A three-state model of the C6–As1 π bond order in arsabenzene, bounded by hand

Arsabenzene, C₅H₅As, is the planar ring As–CH–CH–CH–CH–CH, numbered 1 to 6 in that order. The ring atoms lie on a circle in the yz plane, with z pointing from its centre to As1 and numbers increasing from +z towards +y, and outside bonds are radial. Its bonds, and their symmetric copies, are As1–C2 = 1.86, C2–C3 = 1.40, C3–C4 = 1.40 and C–H = 1.09 Å. Take the Coulomb Hamiltonian Ĥ of 6 π electrons (62 more are frozen) in 6 orbitals: π₁² π₂² π₃² of Hartree–Fock (RHF) in cc-pVDZ, and the 3 virtual π combinations closest to the STO-3G space. A is the C6–As1 π bond order, ½(u†v + v†u) summed over spin, for their atomic p_x orbitals u and v, averaged over its C₂v images. Atomic orbitals are the valence STO-3G functions, projected on the active orbitals and Löwdin-orthogonalized.

Keep only the RHF determinant Φ and the normalized parts π₃² → π₄² of ĤΦ and π₃ → π₆ of AΦ. In that order, rounding defines a finite model. With rows separated by semicolons, the energy above Φ's, in 0.01 Eh, is
H = [0, 7, 0; 7, 46, −6; 0, −6, 52],
and A = 0.6486 + 0.01B, with
B = [0, 0, 11; 0, −96, 0; 11, 0, −29].
Enclose ⟨B⟩ in the lowest eigenvector ψ of H, whose eigenvalue is E₀. Bounds are rounded outwards.

The bounds on s² and 2sΔ, and the second proof's energy U, are rounded up before they are used. Widths and the percentage come from the printed numbers.

Without its first row and column, H has Gershgorin discs that start at 46 − 6 = 40 and 52 − 6 = 46. By interlacing, its second eigenvalue is at least β = 40. The discs of B give −96 ≤ B ≤ 11. A trial vector with mean energy U and variance σ² is within an angle of ψ whose sine s obeys s² ≤ σ²/(σ² + (β − U)²). If B has mean b and variance Δ² in it, splitting ψ along and across it gives b − 2sΔ − s²(b + 96) ≤ ⟨B⟩ ≤ b + 2sΔ + s²(11 − b).

Φ itself has U = b = 0, σ² = 7² = 49 and Δ² = 11² = 121. So s² ≤ 49/(49 + 40²) ≈ 0.0298, 2sΔ ≤ 3.80, and ⟨B⟩ lies in [−7, 5].

First-order perturbation theory gives (1, −7/46, 0/52), and 20 times that rounds to v = (20, −3, 0). Then v·v = 409, Hv = (−21, 2, 18) and Bv = (0, 288, 220), so U = −426/409 ≈ −1.041565, σ² = 769/409 − U² ≈ 0.79534, b = −864/409 ≈ −2.112 and Δ² = 131344/409 − b² ≈ 316.7. So s² ≤ 0.79534/(0.79534 + 41.042²) ≈ 0.000472, 2sΔ ≤ 0.774, and ⟨B⟩ lies in [−3.0, −1.3].

Correcting each entry but the first by its residual over H_ii − U gives (20, −3 + 1.1/47, −18/53), and 5 times that rounds to v = (100, −15, −2). Then v·v = 10229, Hv = (−105, 22, −14) and Bv = (−22, 1440, 1158), so U = −10802/10229 ≈ −1.0560172, σ² = 11705/10229 − U² ≈ 0.029123, b = −26116/10229 ≈ −2.553 and Δ² = 3415048/10229 − b² ≈ 327.3. So s² ≤ 0.029123/(0.029123 + 41.056²) ≈ 1.73×10⁻⁵, 2sΔ ≤ 0.151, and ⟨B⟩ lies in [−2.71, −2.40].

Correcting each entry but the first by its residual over H_ii − U gives (100, −15 − 6.2/47.1, −2 + 16.1/53.1), and 5 times that rounds to v = (500, −76, −8). Then v·v = 255840, Hv = (−532, 52, 40) and Bv = (−88, 7296, 5732), so U = −270272/255840 ≈ −1.05641026, σ² = 287328/255840 − U² ≈ 0.0070743, b = −644352/255840 ≈ −2.519 and Δ² = 86095184/255840 − b² ≈ 330.2. So s² ≤ 0.0070743/(0.0070743 + 41.056²) ≈ 4.20×10⁻⁶, 2sΔ ≤ 0.0745, and ⟨B⟩ lies in [−2.60, −2.44].

A second proof needs no gap. If H + λB − L is positive, its mean in ψ gives λ⟨B⟩ ≥ L − E₀ ≥ L − U, with U = −1.05641 from the last v. Each L is just under the lowest eigenvalue of H + λB, found numerically, at the best of 12 round λ of each sign. For λ = 0.005 and L = −1.06929 that matrix is [1.06929, 7, 0.055; 7, 46.58929, −6; 0.055, −6, 52.92429]. Eliminating from the last row up, exactly but shown rounded, leaves [1.069233, 7.006235; 7.006235, 45.909073], and finally 1.069233 − 7.006235²/45.909073 ≈ 3×10⁻⁶. All pivots are positive, so ⟨B⟩ ≥ (−1.06929 + 1.05641)/0.005 = −2.576.

For λ = −0.005 and L = −1.04416 that matrix is [1.04416, 7, −0.055; 7, 47.52416, −6; −0.055, −6, 53.18916]. Eliminating from the last row up, exactly but shown rounded, leaves [1.044103, 6.993796; 6.993796, 46.84733], and finally 1.044103 − 6.993796²/46.84733 ≈ 6×10⁻⁶. All pivots are positive, so ⟨B⟩ ≤ (−1.04416 + 1.05641)/(−0.005) = −2.45.

The second proof's interval is 1.3 times narrower than the first proof's best. Together they put ⟨B⟩ in [−2.576, −2.45], and this model's ⟨A⟩ in [0.62284, 0.6241]. Diagonalization (uncertified) gives E₀ = −1.05654, a second eigenvalue of 43.1 against β = 40, and ⟨B⟩ = −2.513, of whose size the width is 5.0%. With all ¹A₁ states of these orbitals, ⟨A⟩ would be 0.598; the bounds cover neither the truncation nor the rounding.